The saturation field of the extended Hubbard model on the two-leg ladder

Spin-½ electrons move on an infinite one-dimensional lattice with sites A and B in each cell. Each cell's bonds, with the far end's cell offset in brackets, are of two types:
  α (legs): A–A(1), B–B(1), with t = 1
  β (rungs): A–B, with t = 2
Each site has three bonds.

  H = Σ_bonds [−t T_ij + V n_i n_j] + Σ_sites U d_i,

with T_ij = Σ_σ (c†_iσ c_jσ + h.c.), n_i = n_i↑ + n_i↓ and d_i = n_i↑ n_i↓. Here V = 1 and U = 3. There is n = 1 electron per site. A field adds −ω times the total Sᶻ. What is the least ω = ω_c at which the state with all spins up is a ground state?

Bounds are rounded outwards (lower ones down, upper ones up), and Lanczos's values of Δ up; a tiny safety margin can shift even round values. Percentages come from the printed bounds.

A lower bound on ω_c. The polarized state cannot hop, and is an eigenstate of H with energy 1.5 per site. If one flipped spin changes H by Δ, a dilute gas of them wins for ω < −Δ. Apply S⁻_A − S⁻_B, summed over the cells R with phase exp(ikR) at k = π. Lanczos's recursion from this state has the diagonal elements 0, 2, 3, 433/161, ≈3.3451 and squared couplings 24, 68/3, 644/51, ≈18.808. Numbers marked ≈ are rounded from exact fractions, which the later steps use. Two vectors give Δ = 1 − √(1 + 24) ≤ −4.0000, and further ones −5.2813, −5.5518 and −5.6568.
A larger basis has every configuration, up to translation, that H reaches in a few steps from a flip within one site. With 96 of them, the lowest Δ is about −3.123 at k = 0, −3.424 at π/6, −4.052 at π/3, −4.706 at π/2, −5.245 at 2π/3, −5.595 at 5π/6 and −5.715 at π. At k = π the proved bounds are:
steps | configurations | ω_c is at least
1 | 8 | 4.0000
2 | 16 | 5.3681
3 | 24 | 5.6280
4 | 32 | 5.6908
6 | 48 | 5.7132
9 | 72 | 5.7154
Going on to 96 configurations adds nothing at this precision.
The flip can also fall apart. A hole at k = π changes H by at most −7.0000, and a distant down electron at k = 0 by at most 2.0000, so ω_c ≥ 5, which is no better.

An upper bound. Spread the terms of one cell of H − ωSᶻ − μ Σ n_i over equivalent places in a cluster operator h, or in several (I, II, …). The whole is then a positive sum of symmetric copies of these, so if all spins up is lowest in each, it is an exact ground state. The table has the least ω for which this was proved, with each type of term's total shared equally and with the shares optimized. In equal sharing, each of several clusters counts once for every symmetric copy that it has per cell. All sites are equivalent. Sites are named by position, so B1 is site B of cell 1.
row | sites | bonds | equal weights | optimized | excess over 5.7154 | seconds
(a) | A0 B0; A0 A1 | 1β; 1α | 12.001 | 8.001 | 40% | 0.1
(b) | A0 B0 A1 | 1α 1β | 8.171 | 7.044 | 23% | <0.1
(c) | A0 B0 A1 B1 | 2α 2β | 6.655 | 6.655 | 16% | <0.1
(d) | A0 A1 B1 A2 | 2α 1β | 9.759 | 6.580 | 15% | <0.1
(e) | A0 B0 A1 B1 A2 | 3α 2β | 7.437 | 6.339 | 11% | 0.4
(f) | A0 B0 A1 B1 A2 B2 | 4α 3β | 6.762 | 6.160 | 7.8% | 0.9
(g) | A0 B0 A1 B1 A2 B2 A3 | 5α 3β | 7.203 | 6.042 | 5.7% | 5

Row (a), with sites numbered from 1 as listed, has bonds β 12 in I and α 12 in II. At ω = 8.01 and μ = 5.648, take
  h on I = −2 T_12 + 2(d_1 + d_2)/2 + n_1 n_2 − 3.937(n_1 + n_2)/2 − 8.006(Sᶻ_1 + Sᶻ_2)/2.
  h on II = −2 T_12 + 4(d_1 + d_2)/2 + 2 n_1 n_2 − 7.359(n_1 + n_2)/2 − 8.014(Sᶻ_1 + Sᶻ_2)/2.
All spins up has −6.94 and −9.366. With Sᶻ lower by ½, 1, 3/2, … the lowest levels exceed that by about 0.03, 0.003, 4.04, 8.01 on I; 0.32, 0.007, 4.33, 8.01 on II. So ω_c ≤ 8.01. The table's 8.001 has a separate certificate, not shown, with less rounded coefficients.

Row (b) has bonds α 13, β 12. At ω = 7.05 and μ = 5.022, take
  h = −2 T_13 − 2 T_12 + 5.043 d_1 − 0.521 d_2 + 1.478 d_3 + 2 n_1 n_3 + n_1 n_2 − 5.87 n_1 − 1.087 n_2 − 3.087 n_3 − 7.048 Sᶻ_1 − 3.526 Sᶻ_2 − 3.526 Sᶻ_3.
All spins up has −14.094. The levels exceed that by about 0.07, 0.004, 1.32, 3.45, 9.60, 14.10. So ω_c ≤ 7.05. The table's 7.044 has a separate certificate.

Row (e) has bonds α 13 24 35, β 12 34. At ω = 6.34 and μ = 4.5, take
  h = −1.329 T_13 − 0.55 T_24 − 0.121 T_35 − 0.99 T_12 − 1.01 T_34 + 1.489 d_1 + 0.473 d_2 + 3.063 d_3 + 1.041 d_4 − 0.066 d_5 + 0.833 n_1 n_3 + 0.098 n_2 n_4 + 1.069 n_3 n_5 + 0.013 n_1 n_2 + 0.987 n_3 n_4 − 1.59 n_1 − 0.348 n_2 − 4.42 n_3 − 1.606 n_4 − 1.036 n_5 − 3.67 Sᶻ_1 − 2.449 Sᶻ_2 − 3.891 Sᶻ_3 − 2.48 Sᶻ_4 − 0.19 Sᶻ_5.
All spins up has −12.34. The levels exceed that by about 0.05, 0.0008, 0.001, 0.23, 1.71, 2.77, 4.66, 6.00, 9.85, 12.68. So ω_c ≤ 6.34. The table's 6.339 has a separate certificate.

Row (f) has bonds α 13 24 35 46, β 12 34 56. At ω = 6.16 and μ = 4.146, take
  h = −2(T_13 + T_24 + T_35 + T_46)/4 − 0.003(T_12 + T_56)/2 − 1.997 T_34 + 1.051(d_1 + d_2 + d_5 + d_6)/4 + 4.949(d_3 + d_4)/2 + 2(n_1 n_3 + n_2 n_4 + n_3 n_5 + n_4 n_6)/4 + 0.412(n_1 n_2 + n_5 n_6)/2 + 0.588 n_3 n_4 − 2.877(n_1 + n_2 + n_5 + n_6)/4 − 5.415(n_3 + n_4)/2 − 2.962(Sᶻ_1 + Sᶻ_2 + Sᶻ_5 + Sᶻ_6)/4 − 9.358(Sᶻ_3 + Sᶻ_4)/2.
All spins up has −11.452. The levels exceed that by about 0.03, 0.00004, 0.22, 0.53, 0.82, 1.21, 1.50, 1.91, 3.29, 4.25, 8.94, 12.32. So ω_c ≤ 6.16.

Row (g) is best, and equal weights reach only 6.655. Result: 5.7154 ≤ ω_c ≤ 6.042. So no larger complex can lie more than 0.3266 per flip below the best of the trial states. The upper bound comes from row (g), by a separate certificate that is not shown.